Weighted clusters for the spin-1/2 Heisenberg model on the bilayer martini lattice, J = (1, 1, 1, 1)

Spins 1/2 sit on the infinite bilayer martini lattice. Its 2D cell has eight sites (A1 to A6, B1, B2), and B1(0,−1) is B1 shifted by (0,−1) cells. Each cell's 16 bonds form four symmetry classes:
class 1, J₁ = 1: A1–A2, A1–A4, A2–A4, A3–A5, A3–A6, A5–A6 (in a layer, making triangles)
class 2, J₂ = 1: A1–B1(0,−1), A2–B1(−1,0), A3–B2(−1,0), A4–B1, A5–B2, A6–B2(0,−1) (in a layer, making three-arm stars)
class 3, J₃ = 1: A1–A6, A2–A3, A4–A5 (rungs, making dimers)
class 4, J₄ = 1: B1–B2 (rungs, making dimers)
H = Σ J Sᵢ·Sⱼ counts each bond once, with ħ = 1. Bound the ground-state energy per site, e.

Bounds are rounded outwards (lower ones down, upper ones up). Unless stated otherwise, gaps and percentages come from the printed numbers.

Let c₁, c₂, c₃, c₄ be the means of ⟨S·S⟩ over each class. Then e = 0.75 c₁ + 0.75 c₂ + 0.375 c₃ + 0.125 c₄. Adding angular momenta shows 2c₁ + c₂ + c₃ ≥ −3/2 on a four-arm star (A1, A2, A4, A6, B1(0,−1)) and 3c₂ + c₄ ≥ −3/2 on a four-arm star (B1, A4, B2, A1(0,1), A2(1,0)). Multiplying by 0.375 and 0.125 and summing gives e ≥ −0.7500.

Any state bounds e from above. These repeat a unit along the given cell vectors, perhaps with commuting or disjoint gates on top, so that interval arithmetic can evaluate them on the infinite lattice.
optimized unit | repeated by | e ≤
24 unentangled spins | (1,1) (1,−2) | −0.4062
24 spins with 48 commuting gates exp(−iθSᶻSᶻ), one a bond, in local axes | (1,1) (1,−2) | −0.5446
one 16-site cluster | (1,0) (1,−2) | −0.5490
one 16-site and one 8-site cluster joined by five 4-site gates | (1,1) (1,−2) | −0.5836

For Anderson's cluster bound, spread one cell's total couplings, 6 for c₁, 6 for c₂, 3 for c₃ and 1 for c₄, over the matching terms in a cluster, to make an operator W. Averaged over its symmetry copies, ⟨W⟩ = 8e in the ground state, so e ≥ λ/8 for its lowest eigenvalue λ. The weights can be tuned, and other terms added with weights that cancel over equivalent places, since neither changes that average. These are six of 43 clusters tried with tuned weights, each the best trade-off of bound and simplicity in its size range, except IV, picked as a weaker contrast:
I, A1 with its four neighbours and one further site: A1, B1(0,−1), A6, B2(0,−1), A2, A4
II, A1 with its four neighbours and three further sites: A1, B1(0,−1), A6, B2(0,−1), A2, A4, A5(0,−1), A3(1,−1)
III, B1 with its four neighbours and six further sites: B1, A1(0,1), B2, A4, A2(1,0), A5, A3(1,0), A1, A1(1,0), A2, A4(1,0)
IV, a class-1 triangle with its six neighbours and three further sites: A1, A2, A4, A3, A5, A6, B1, B1(−1,0), B1(0,−1), B2, B2(−1,0), B2(0,−1)
V, a class-3 bond with its six neighbours and five further sites: A1, A6, B1(0,−1), B2(0,−1), A2, A3, A4, A5, A2(1,−1), A3(1,−1), A4(0,−1), A5(0,−1), B1(−1,0)
VI, a square with its six neighbours and six further sites: A1, A2, A3, A6, A4, A5, B1, B2, B1(−1,0), B1(0,−1), B2(−1,0), B2(0,−1), A1(0,1), A2(1,0), A3(1,0), A6(0,1)

The table has certified lower bounds on e, with the number of free weights in brackets. The gap is from a row's best bound to the best trial state's energy, relative to that energy's magnitude, 0.5836.
cluster | sites | bonds by class | equal weights | tuned weights | added pair terms | added four-site terms | gap | seconds
I | 6 | 3+2+1+1 | −0.8308 | −0.7203 (2) | −0.7203 (3) | none free | 23% | <0.1
II | 8 | 3+4+1+1 | −0.7287 | −0.6497 (3) | −0.6366 (6) | −0.6364 (11) | 9.0% | 0.2
III | 11 | 6+5+2+1 | −0.7179 | −0.6402 (4) | −0.6277 (14) | −0.6257 (121) | 7.2% | 15
IV | 12 | 6+6+3+3 | −0.7057 | none free | none free | none free | 21% | <0.1
V | 13 | 6+7+5+1 | −0.6604 | −0.6324 (15) | −0.6238 (58) | not run | 6.9% | 26
VI | 16 | 6+10+5+3 | −0.6702 | −0.6261 (6) | −0.6197 (17) | not run | 6.2% | 20
On VI, tuned weights close 51% of the gap from −0.6702 and added pair terms 7.4%. The 11 sites of III beat the 12 of IV by 0.08.

Number the sites of VI from 1 to 16. Each row's terms share its weight evenly.
for | terms | equal weight | mean in a ground state of that W | tuned weight
c₁ | 1–2, 3–4 | 2 | −0.153 | 1.6
c₁ | 1–5, 2–5, 3–6, 4–6 | 4 | −0.222 | 4.4
c₂ | 1–10, 2–9, 3–11, 4–12 | 2.4 | −0.470 | 1
c₂ | 5–7, 6–8 | 1.2 | −0.282 | 2.7
c₂ | 7–13, 7–14, 8–15, 8–16 | 2.4 | −0.382 | 2.3
c₃ | 1–4, 2–3 | 1.2 | −0.360 | 1.2
c₃ | 5–6 | 0.6 | −0.437 | 1.7
c₃ | 13–16, 14–15 | 1.2 | −0.554 | 0.1
c₄ | 7–8 | 1/3 | −0.316 | 1.1
c₄ | 9–11, 10–12 | 2/3 | −0.475 | −0.1
Equal weights let c₂ be −0.470 on 1–10 but −0.282 on the equivalent 5–7. Tuning gives these two terms the weights 0.25 and 1.4, and both means become −0.347 in a mixture of the tuned W's lowest states. For total Sᶻ = 0, 1, 2, 3, 4, W's lowest levels are −5.0097, −4.9924, −4.9680, −4.8547, −4.5474, and no other sector goes below the least of them. With these rounded weights, interval Cholesky factorization proves W ≥ −5.0097, so e ≥ −0.6263. The table's −0.6261 comes from a separate certificate, with the weights tuned to seven decimals.

That optimum still tells apart operators that the lattice makes equivalent. Added terms equalize the sets (a), (b) and (c) in turn, each the best of up to four tried, using four of the eleven further free weights.
set | added terms | mean just before its turn | weight
(a) | S·S on 5–15, 5–16, 6–13, 6–14 | −0.183 | 0.07
(a) | S·S on 13–15, 14–16 | −0.348 | −0.07
(b) | S·S on 5–13, 5–14, 6–15, 6–16 | 0.182 | −0.54
(b) | S·S on 13–14, 15–16 | 0.201 | 0.54
(c) | S·S on 1–7, 2–7, 3–8, 4–8 | 0.100 | 0.85
(c) | S·S on 1–9, 2–10, 3–12, 4–11 | 0.099 | −0.27
(c) | S·S on 5–9, 5–10, 6–11, 6–12 | 0.087 | −0.58
The ten earlier weights are now 1.29, 4.71, 0.57, 3.03, 2.4, 0.81, 2.24, −0.05, 1.13, −0.13. With this rounding, W ≥ −4.9698, so e ≥ −0.6213, a gain of 0.005. With unrounded weights, the three steps bring 70%, 20% and 10% of the gain. The table's −0.6197 comes from a separate certificate, with all 17 free weights tuned to seven decimals.

The best lower bound is the table's entry for VI with added pair terms, whose certificate isn't printed. So −0.6197 ≤ e ≤ −0.5836, which is 0.1774 to 0.2135 below the unentangled state's −0.4062. Diagonalizing 16 sites with periods (1,0) (1,−2) gives an uncertified −0.5945.
uncertified mean | optimum of cluster VI | best trial state | difference × coefficient in e
c₁ | −0.1829 | −0.1699 | 0.0098
c₂ | −0.3408 | −0.2988 | 0.0315
c₃ | −0.4790 | −0.4912 | −0.0046
c₄ | −0.3774 | −0.3835 | −0.0008
The last column adds up to 0.0359, which differs from cluster VI's gap of 0.0361 owing to rounding.

Retuning cluster V, without added terms, at other values of J₂ gives these bounds, beside its uncertified means:
J₂ | e ≥ | c₁ | c₂ | c₃ | c₄
0.25 | −0.4854 | −0.21 | −0.11 | −0.59 | −0.71
0.5 | −0.5179 | −0.20 | −0.23 | −0.55 | −0.59
0.75 | −0.5697 | −0.20 | −0.31 | −0.51 | −0.45
1.25 | −0.7006 | −0.19 | −0.37 | −0.45 | −0.30
1.5 | −0.7716 | −0.19 | −0.38 | −0.43 | −0.27
2 | −0.9184 | −0.19 | −0.40 | −0.40 | −0.22
Used as a trial state at another J₂, the original ground state has energy e + (0.75 c₂)(J₂ − 1), which can't be below that row's bound. Since e ≤ −0.5836, J₂ = 2 gives c₂ ≥ (−0.9184 + 0.5836)/0.75 ≥ −0.447 and J₂ = 0.5 gives c₂ ≤ (−0.5179 + 0.5836)/(−0.375) ≤ −0.175.